Local energies of the spin-1 XX two-leg ladder with a field along z

Each cell n ∈ ℤ has spins aₙ and bₙ of length 1 (ħ = 1), and

H = Σₙ [aˣₙaˣₙ₊₁ + aʸₙaʸₙ₊₁ + bˣₙbˣₙ₊₁ + bʸₙbʸₙ₊₁ + 1.5 (aˣₙbˣₙ + aʸₙbʸₙ) − 3 (aᶻₙ + bᶻₙ)].

Bound the ground-state energy per cell, e, by Barta's inequality with Jastrow functions.

Bounds are rounded outwards (lower ones down, upper ones and ⟨H⟩ up). Gaps come from the printed bounds.

Turning a₁, b₂, a₃, b₄, … by π about z leaves no positive off-diagonal element. The ground state is then nonnegative, so for any ψ > 0, e is an average of the local energy Hψ/ψ per cell over configurations, and at least its minimum. For spins of length s and z component m, put ψ = φ Π √binomial(2s, s + m). A step from m to m ± 1 then contributes s ∓ m in place of a square root. A pattern lists the sites in the order a₁, b₁, a₂, … and repeats. In patterns, +, 0 and − are m = 1, 0 and −1.

For φ = 1 the local energy is −6 on ++, −5.5 on +0, −3 on +−, −3.5 on 00, −6.5 on +++−, −6.75 on +0−+ and −7 on +−−+, and a search of all patterns finds nothing lower than −7.

For φ = Πₙ u^((aᶻₙ)² + (bᶻₙ)²), lowering aᶻₙ and raising aᶻₙ₊₁ multiplies φ by u^(−2aᶻₙ + 2aᶻₙ₊₁ + 2); lowering bᶻₙ and raising bᶻₙ₊₁, by u^(−2bᶻₙ + 2bᶻₙ₊₁ + 2); lowering aᶻₙ and raising bᶻₙ, by u^(−2aᶻₙ + 2bᶻₙ + 2) (with the values before the move).

pattern | local energy | at u = 5/4
++ | −6 | −6.0000
+0 | −4.5 − u² | −6.0625
+− | −3u⁻² | −1.9200
00 | −3.5u² | −5.4688
+++0 | −6.25 | −6.2500
++00 | −5 − 0.75u² | −6.1719
+00+ | −6.5 | −6.5000
+−−+ | −7u⁻² | −4.4800

Each piece of the local energy depends on at most three consecutive spins, so a configuration is a path through overlapping words, and the lowest is a cycle. The table shows a few, including the lowest from a search of them all, the pattern +00+, so e ≥ −6.5.

For φ = Πₙ u^((aᶻₙ)² + (bᶻₙ)²) v^(aᶻₙbᶻₙ) w^(aᶻₙaᶻₙ₊₁ + bᶻₙbᶻₙ₊₁) t^(bᶻₙaᶻₙ₊₁), lowering aᶻₙ and raising aᶻₙ₊₁ multiplies φ by u^(−2aᶻₙ + 2aᶻₙ₊₁ + 2) v^(−bᶻₙ + bᶻₙ₊₁) w^(−aᶻₙ₋₁ + aᶻₙ − aᶻₙ₊₁ + aᶻₙ₊₂ − 1) t^(−bᶻₙ₋₁ + bᶻₙ); lowering bᶻₙ and raising bᶻₙ₊₁, by u^(−2bᶻₙ + 2bᶻₙ₊₁ + 2) v^(−aᶻₙ + aᶻₙ₊₁) w^(−bᶻₙ₋₁ + bᶻₙ − bᶻₙ₊₁ + bᶻₙ₊₂ − 1) t^(−aᶻₙ₊₁ + aᶻₙ₊₂); lowering aᶻₙ and raising bᶻₙ, by u^(−2aᶻₙ + 2bᶻₙ + 2) v^(aᶻₙ − bᶻₙ − 1) w^(−aᶻₙ₋₁ + bᶻₙ₋₁ − aᶻₙ₊₁ + bᶻₙ₊₁) t^(−bᶻₙ₋₁ + aᶻₙ₊₁).

pattern | local energy | at u = 15/16, v = 7/9, w = 6/7, t = 12/13
++ | −6 | −6.0000
+0 | −3 − 1.5w⁻²t − u²w⁻¹ | −5.9100
+− | −3u⁻²vw⁻⁴t² | −4.1908
00 | −1.5u²v⁻¹ − 2u²w⁻¹ | −3.7458
++++00 | −4 − (2/3)(v⁻¹ + v⁻¹t) − 0.5u²v⁻¹ | −6.2134
+++00+ | −4 − (2/3)(t⁻¹ + vt⁻¹) − wt⁻¹ | −6.2125
+++0++0+ | −5.75 − 0.5t | −6.2115
++++−++++− | −3.6 − 1.6u⁻²w − 1.2u⁻²v | −6.22231

With words of seven spins, the search finds no cycle below the pattern ++++−++++−, so e ≥ −6.2224.

For φ = Πₙ u^((aᶻₙ)² + (bᶻₙ)²) v^(aᶻₙbᶻₙ) w^(aᶻₙaᶻₙ₊₁ + bᶻₙbᶻₙ₊₁) t^(aᶻₙbᶻₙ₊₁ + bᶻₙaᶻₙ₊₁), lowering aᶻₙ and raising aᶻₙ₊₁ multiplies φ by u^(−2aᶻₙ + 2aᶻₙ₊₁ + 2) v^(−bᶻₙ + bᶻₙ₊₁) w^(−aᶻₙ₋₁ + aᶻₙ − aᶻₙ₊₁ + aᶻₙ₊₂ − 1) t^(−bᶻₙ₋₁ + bᶻₙ − bᶻₙ₊₁ + bᶻₙ₊₂); lowering bᶻₙ and raising bᶻₙ₊₁, by u^(−2bᶻₙ + 2bᶻₙ₊₁ + 2) v^(−aᶻₙ + aᶻₙ₊₁) w^(−bᶻₙ₋₁ + bᶻₙ − bᶻₙ₊₁ + bᶻₙ₊₂ − 1) t^(−aᶻₙ₋₁ + aᶻₙ − aᶻₙ₊₁ + aᶻₙ₊₂); lowering aᶻₙ and raising bᶻₙ, by u^(−2aᶻₙ + 2bᶻₙ + 2) v^(aᶻₙ − bᶻₙ − 1) w^(−aᶻₙ₋₁ + bᶻₙ₋₁ − aᶻₙ₊₁ + bᶻₙ₊₁) t^(aᶻₙ₋₁ − bᶻₙ₋₁ + aᶻₙ₊₁ − bᶻₙ₊₁).

pattern | local energy | at u = 15/16, v = 7/9, w = 11/13, t = 11/12
++ | −6 | −6.0000
+0 | −3 − 1.5w⁻²t² − u²w⁻¹ | −5.7991
+− | −3u⁻²vw⁻⁴t⁴ | −3.6566
00 | −1.5u²v⁻¹ − 2u²w⁻¹ | −3.7724
+++++0 | −37/6 | −6.1667
++++00 | −4 − (4/3)v⁻¹t − 0.5u²v⁻¹ | −6.1364
++++−+ | −4 − (4/3)u⁻²w − u⁻²v | −6.1686
+++++00+ | −4.5 − 0.5(t⁻¹ + vt⁻¹) − 0.75wt⁻¹ | −6.1620
+++0++0+ | −5.25 − t | −6.1667

With words of eight spins, the search finds no cycle below the pattern ++++−+, so e ≥ −6.1686.

A matrix-product state of bond dimension 32 gives e ≤ −6.113. Each row below optimizes one factor for every product of z components of its type, but for the conserved total, whose factor affects only ⟨H⟩ and is tuned for that. Distances count places in the order above. The factors printed above were simplified, so a row of the same type can do better. A gap is the distance to −6.113 as a fraction of |e| ≈ 6.113.

products | factors | e ≥ | gap | some lowest patterns | ⟨H⟩ in ψ | time without ⟨H⟩
one site | 3 | −6.5 | 6.3% | +00+, +−−+ | −6.071 | 0.01 s
pairs, distance ≤ 1 | 5 | −6.25001 | 2.2% | +++0, +++−, ++0+ | −6.076 | 0.02 s
pairs, distance ≤ 2 | 7 | −6.213 | 1.6% | ++++00, +++00+, +++0++0+ | −6.087 | 0.03 s
pairs, distance ≤ 3 | 9 | −6.167 | 0.88% | +++++0, ++++0+, ++++00 | −6.089 | 0.3 s
degree ≤ 4, distance ≤ 1 | 11 | −6.25001 | 2.2% | +++0, +++−, ++0+ | −6.076 | 0.04 s
degree ≤ 4, distance ≤ 2 | 27 | −6.213 | 1.6% | ++++00, +++00+, +++0−+ | −6.085 | 0.1 s

So local energies and that state give −6.167 ≤ e ≤ −6.113. The lower bound comes from the optimized factors of the row “pairs, distance ≤ 3”, by a separate certificate that is not printed. For comparison, locally translation-invariant density matrices on six spins give e ≥ −6.167 (0.8 s).